Quantum bond vibrations in a C₁₇H₁₃⁺ skeleton with three six-membered rings

In a Su–Schrieffer–Heeger model without Coulomb terms, 16 π electrons in all, each of spin ½, move on 17 carbon atoms, bonded along 1–2–3–4–5–6–7–2, 3–11–10–9–8–4, 10–12–13–14–15–16–17–12. The one-electron matrix h has −t on each of the 19 bonds, and each t is the coordinate of its own untruncated oscillator, with the potential (t − 1)²/κ and the quantum ω. In units of an unstrained bond's hopping, κ = 0.5 and ω = 0.1. Enclose the ground energy E, counted from the free oscillators' zero-point energy.

Bounds are rounded outwards (lower ones down, upper ones up), and both terms of a bond's energy are rounded so as to lower it. The tables' gaps come from the printed numbers.

At t = 1, det(x + h) = x(x − 1)(x + 1)(x¹⁴ − 18x¹² + 127x¹⁰ − 451x⁸ + 863x⁶ − 881x⁴ + 440x² − 83). The occupied Hückel levels are −2.412, −2.131, −1.698, −1.451, −1.193, −1.000, −0.859, −0.702, which give −22.892. A Lewis structure that doubles 2–7, 3–11, 4–8, 5–6, 9–10, 12–17, 13–14, 15–16, at t = 1.5, gives E ≤ −8·2.5 = −20.

At any geometry the electrons' energy is at least −tr|X| − μ, with X = h − μ, and tr|X| ≤ tr(A + XA⁻¹X)/2 for every matrix A > 0. That is quadratic in the t's, so H lies above a set of softened harmonic oscillators. For μ = 0 and a diagonal A, each atom adds −A/2. A bond gains −ct², with c the mean of 1/A on its two atoms, and its ground energy is −c/(1 − κc) + (ω/2)(√(1 − κc) − 1).
A = 2, as in McClelland's bound, gives E ≥ −17·1 − 19(0.6667 + 0.0067) = −29.7946. Better, take A = 1.4 on the one atom with one bond, 1.9 on the eleven atoms with two bonds and 2.3 on the five atoms with three bonds:
one bond of type 1–3: c = 185/322, 1 − κc = 459/644, energy −0.8062 − 0.0078
seven bonds of type 2–2: c = 10/19, 1 − κc = 14/19, energy −0.7143 − 0.0071
eight bonds of type 2–3: c = 210/437, 1 − κc = 332/437, energy −0.6326 − 0.0065
three bonds of type 3–3: c = 10/23, 1 − κc = 18/23, energy −0.5556 − 0.0058
So E ≥ −(1·1.4 + 11·1.9 + 5·2.3)/2 − 1·0.814 − 7·0.7214 − 8·0.6391 − 3·0.5614 = −29.5608.

From above, relaxing the bonds to t = 1 + κp, with p the bond order, moves the levels to −3.09, −2.76, −2.24, −1.88, −1.55, −1.34, −1.16, −0.95, at an elastic cost of 3.540. From the unrounded levels, that determinant gives E ≤ −26.423, and mixing in states with one phonon and one electron–hole pair gives E ≤ −26.471 (20 ms). The unrounded levels' HOMO–LUMO gap goes from 0.702 to 0.953. The tables give upper minus lower bound relative to the upper bound's gain over Hückel, here 3.579. The choice A = |X|, with μ at the Fermi level, makes the inequality exact at one geometry. At the relaxed one its diagonal is 1.18, 2.11, 2.01, 2.06, 1.67, 1.79, 1.66, 1.72, 1.74, 2.02, 1.68, 2.04, 1.73, 1.78, 1.76, 1.78, 1.73. The first two rows are worked above, and each later bound is a separate certificate with a full matrix A.
A | E ≥ | gap
a number | −29.7946 | 93%
by number of bonds | −29.5608 | 86%
|X| with every t ≈ 1.30 | −26.681 | 5.9%
|X| at the relaxed geometry | −26.631 | 4.5%
optimized (40 ms) | −26.624 | 4.3%

At the relaxed geometry the comparison potential touches the true one and is convex, so for classical nuclei that geometry is the global minimum (to 10⁻⁶ in energy). The optimized A leaves frequencies of 0.62 to 0.88 times ω. Against the determinant it loses 0.201, 1.6% of that in the potential's minimum and 98.4% in zero-point energy, while the phonon admixture gains 0.048. Uncertified:
bonds | Hückel p | relaxed t | mean t in the lower bound
1–2 | 0.69 | 1.36 | 1.36
2–3 | 0.43 | 1.20 | 1.20
2–7 | 0.53 | 1.25 | 1.25
3–4 | 0.52 | 1.27 | 1.26
3–11 | 0.62 | 1.31 | 1.31
4–5, 4–8 | 0.55 | 1.27 | 1.27
5–6 | 0.66 | 1.33 | 1.32
6–7, 13–14, 16–17 | 0.68 | 1.34 | 1.34
8–9 | 0.72 | 1.37 | 1.37
9–10 | 0.57 | 1.28 | 1.28
10–11 | 0.63 | 1.32 | 1.32
10–12 | 0.38 | 1.18 | 1.18
12–13, 12–17 | 0.61 | 1.31 | 1.31
14–15, 15–16 | 0.66 | 1.33 | 1.33

one change | range of relaxed t | E ≥, relaxed A | E ≥, optimized A | E ≤ | gap
ω = 0.03 | as above | −26.486 | −26.484 | −26.438 | 1.3%
ω = 0.3 | as above | −27.045 | −27.007 | −26.554 | 12%
ω = 0.5 | as above | −27.459 | −27.373 | −26.624 | 20%
ω = 1 | as above | −28.494 | −28.231 | −26.762 | 38%
κ = 0.1 | 1.04 to 1.07 | −23.644 | −23.643 | −23.608 | 4.9%
κ = 0.2 | 1.07 to 1.15 | −24.393 | −24.390 | −24.324 | 4.6%
κ = 0.3 | 1.11 to 1.22 | −25.140 | −25.136 | −25.040 | 4.5%
κ = 1.2 | 1.38 to 1.93 | unstable | −31.813 | −31.483 | 3.8%
κ = 1.5 | 1.46 to 2.19 | unstable | −34.043 | −33.635 | 3.8%